15 particles with the Coulomb repulsion 1/r in a periodic 2D cell

15 identical classical particles lie in a periodic cell of area 15, which is a 1 : 3 rectangle. They and their images interact by v(r) = 1/r, in a uniform neutralizing background. Enclose e₀, the least value of the energy per particle e.

Bounds, including those on the frustration, are rounded outwards (lower ones down, upper ones up). Gaps come from the printed bounds.

The edges are 2.236, 6.708, and the wave exp(2πik·x) with indices (n₁ n₂) has k² = q/45, where q = 9n₁² + n₂². Take Ewald's split v = s + w with s = erfc(√π r)/r, and let a hat denote the Fourier transform. Then e = b + ½ Σ s(r) + ½ Σ m ŵ(k). The first sum is over a particle's partners and images, averaged over particles, and the second over k ≠ 0, with m = |Σ exp(2πik·x)|²/225. The constant is b = [−ŝ(0) − w(0)]/2 = −2. Both sums are nonnegative, and a particle's own images give 9.31×10⁻⁹, so e₀ ≥ −2.0000.

A Bravais lattice fits if its reciprocal basis has integer indices with determinant ±15. The best found are:
basis | q | first three r (partners) | ½ Σ s | ½ Σ m ŵ | e, at most
(1 6) (2 −3) | 45, 45 | 1 (4), 1.414 (4), 2 (4) | 0.02493 | 0.02493 | −1.9501
(2 −1) (1 7) | 37, 58 | 0.907 (2), 1.135 (2), 1.274 (2) | 0.03045 | 0.03045 | −1.9391
(1 5) (2 −5) | 34, 61 | 0.869 (2), 1.164 (2), 1.342 (2) | 0.03743 | 0.03743 | −1.9251
(1 4) (2 −7) | 25, 85 | 0.745 (2), 1.374 (2), 1.414 (2) | 0.084 | 0.084 | −1.832
The best of 304 numerical descents is lower by 0.0010. A particle's nearest partners average 0.27 at 0.93, 0.8 at 0.96–0.98, 0.27 at 0.99, 0.8 at 1.01–1.02, 0.27 at 1.04 and 0.8 at 1.05–1.06, and its verified energy gives e₀ ≤ −1.9511.

Following Delsarte and Yudin, move a function g(x) = Σ g_k cos(2πk·x)/15 from the first sum to the second. Both stay nonnegative if g lies below s summed over images and g_k ≥ −ŵ(k), and the bound rises by [g₀ − g(0)]/2. Linear programs find g, and Taylor bounds on boxes prove the inequality. Gaps are relative to the 0.0489 between b and the upper bound. Unused waves have g_k = 0, so their ½ Σ m ŵ is dropped, which is listed for the best trial on the same scale. The relaxed (dual) optimum can give an unused wave an impossible m ≤ −0.002, and the first with k² < 5.5 is named.
q up to | waves | lower bound | gap | dropped | violated | seconds
13 | 16 | −1.9949 | 90% | 48% | m(0 4) = −0.33 | 0.1
25 | 28 | −1.9825 | 64% | 46% | m(1 5) = −0.43 | 0.2
49 | 54 | −1.9734 | 46% | 20% | m(2 5) = −0.13 | 0.2
100 | 110 | −1.9591 | 16% | under 0.1% | m(3 5) = −0.025 | 0.2
148 | 156 | −1.9588 | 16% | under 0.1% | m(1 12) = −0.045 | 0.3
226 | 236 | −1.9588 | 16% | under 0.1% | m(2 14) = −0.17 | 0.8
So −1.9588 ≤ e₀ ≤ −1.9511.

Some waves of the best certificate, with m averaged over those related by symmetry (uncertified; 0 means zero within the solvers' tolerance):
indices | number | q | k | ŵ | ŵ + g_k | m, relaxed | m, trial
(0 1) | 2 | 1 | 0.149 | 4.75 | 4.81 | 0 | 2×10⁻⁶
(0 2) | 2 | 4 | 0.298 | 1.53 | 1.56 | 0 | 3×10⁻⁹
(0 3) | 2 | 9 | 0.447 | 0.586 | 0.597 | 0 | 1×10⁻⁶
(1 3) | 4 | 18 | 0.632 | 0.178 | 0.164 | 0 | 0.0011
(0 5) | 2 | 25 | 0.745 | 0.0828 | 0.0657 | 0 | 9×10⁻⁵
(1 4) | 4 | 25 | 0.745 | 0.0828 | 0.0643 | 0 | 0.0017
(1 5) | 4 | 34 | 0.869 | 0.0338 | 0.0175 | 0 | 0.050
(0 6) | 2 | 36 | 0.894 | 0.0279 | 0.0129 | 0 | 0.0070
(2 0) | 2 | 36 | 0.894 | 0.0279 | 0.00701 | 0 | 0.0002
(2 1) | 4 | 37 | 0.907 | 0.0254 | 0.00542 | 0 | 0.00042
(2 2) | 4 | 40 | 0.943 | 0.0192 | 0.0022 | 0 | 0.0022
(1 6) | 4 | 45 | 1.000 | 0.0122 | 0.0018 | 0 | 0.078
(2 3) | 4 | 45 | 1.000 | 0.0122 | 0 | 0.21 | 0.20
(0 7) | 2 | 49 | 1.043 | 0.00853 | 0 | 0.43 | 0.31
(2 4) | 4 | 52 | 1.075 | 0.00656 | 0 | 0.81 | 0.63
(1 7) | 4 | 58 | 1.135 | 0.00390 | 1.7×10⁻⁶ | 0 | 0.015
(2 5) | 4 | 61 | 1.164 | 0.00302 | 0.0013 | 0 | 0.018
(0 8) | 2 | 64 | 1.193 | 0.00234 | 0 | 0.59 | 0.39
(2 6) | 4 | 72 | 1.265 | 0.00120 | 0.0026 | 0 | 0.0022
(1 8) | 4 | 73 | 1.274 | 0.00111 | 0.0016 | 0 | 0.011
Over all waves, and from unrounded values, the trial's ½ Σ (ŵ + g_k) m is 79% of the gap, with 23% from (1 5), and its pairs' s − g is the rest.

The infinite triangular crystal has e = −1.96052. This cell provably frustrates it, by between 0.0017 and 0.0095 per particle.